Delsarte–Yudin bounds for 23 particles on the sphere S⁵ with the attractive–repulsive power law r³ − 2r²

N = 23 classical particles lie on the unit sphere in ℝ⁶, and r is the chord between two. The energy E sums r³ − 2r² over all 253 pairs, and E₀ is its minimum. Particles may coincide.

Bounds are rounded outwards (lower ones down, upper ones up). Gaps and the slack on the trial come from the printed bounds, and shares of the slack are rounded so that they add up.

Write r³ − 2r² as f(t), with t = x·y = 1 − r²/2. The zonal polynomials of S⁵ are P₁ = t, P₂ = (6t² − 1)/5, P₃ = (8t³ − 3t)/5, P₄ = (80t⁴ − 48t² + 3)/35, P₅ = (24t⁵ − 20t³ + 3t)/7, … By the addition theorem, each structure factor S_k = 1 + (2/23) Σ_pairs P_k(t) is a sum of squares. For h = Σ c_k P_k,
E = 264.5 c₀ − 11.5 h(1) + Σ_pairs (f − h) + 11.5 Σ_(k≥1) c_k S_k,
so E₀ ≥ 264.5 c₀ − 11.5 h(1) if h ≤ f and c₁, c₂, … ≥ 0. Numerically f = −0.990 − 0.168 P₁ + 0.926 P₂ + 0.136 P₃ + 0.0452 P₄ + 0.0201 P₅ + 0.0105 P₆ + … The negative P₁ term rules out h = f.

Linear programs find h, and interval arithmetic proves h ≤ f. The dual optimum (uncertified) gives a particle w partners at each contact point t, and its first negative S_k shows the least degree worth trying next.
degree | t (w) with w ≥ 0.01 | f(t) | lower bound | next S_k ≤ −0.002 (k ≤ 14) | seconds
1 | 0.111 (22) | −1.185 | −299.9 | S₂ = −3.1 | 0.04
2 | 0.359 (22) | −1.112 | −281.5 | S₃ = −2.1 | 0.04
3 | 0.183 (17.8), 0.73 (4.2) | −1.179, −0.683 | −274.39 | – | 0.05

The best of 300 descents has, numerically, 9 kinds of site, with t from −0.363 to 0.617. Its S_k start 5.4, 0.16, 0.27, 0.31, 0.54, 1.3. Its verified energy gives −274.39 ≤ E₀ ≤ −269.46. Random positions average −250.42, so the correlation energy (the amount that the upper bound saves) is 19.04. Relative to the correlation energy, the gap is 160% at degree 1, 63% at 2 and 26% at 3.

A short certificate is exactly
h = −1.04 + 0.68 P₂ + 0.31 P₃,
with h ≤ f proved on 12 subintervals. It has h(1) = −0.05 against f(1) = 0, so E₀ ≥ −274.51. Its slack on the trial is 5.05. From unrounded values, the S_k supply 43.7% of that, including S₂ (24.7%) and S₃ (19.0%). The table shares out the rest, assigning the trial's pairs to the nearest local minimum of f − h.
t | P₂, P₃ | f | h | pairs | share of slack
0.168 | −0.166, −0.093 | −1.182 | −1.182 | 167 | 51.4%
0.74 | 0.457, 0.204 | −0.665 | −0.666 | 86 | 4.9%

The same h gives E₀ ≥ −0.52N² + 0.025N for every N.
N | lower | upper
21 | −228.80 | −224.58
22 | −251.13 | −246.50
23 | −274.51 | −269.46
24 | −298.92 | −293.45
25 | −324.38 | −318.46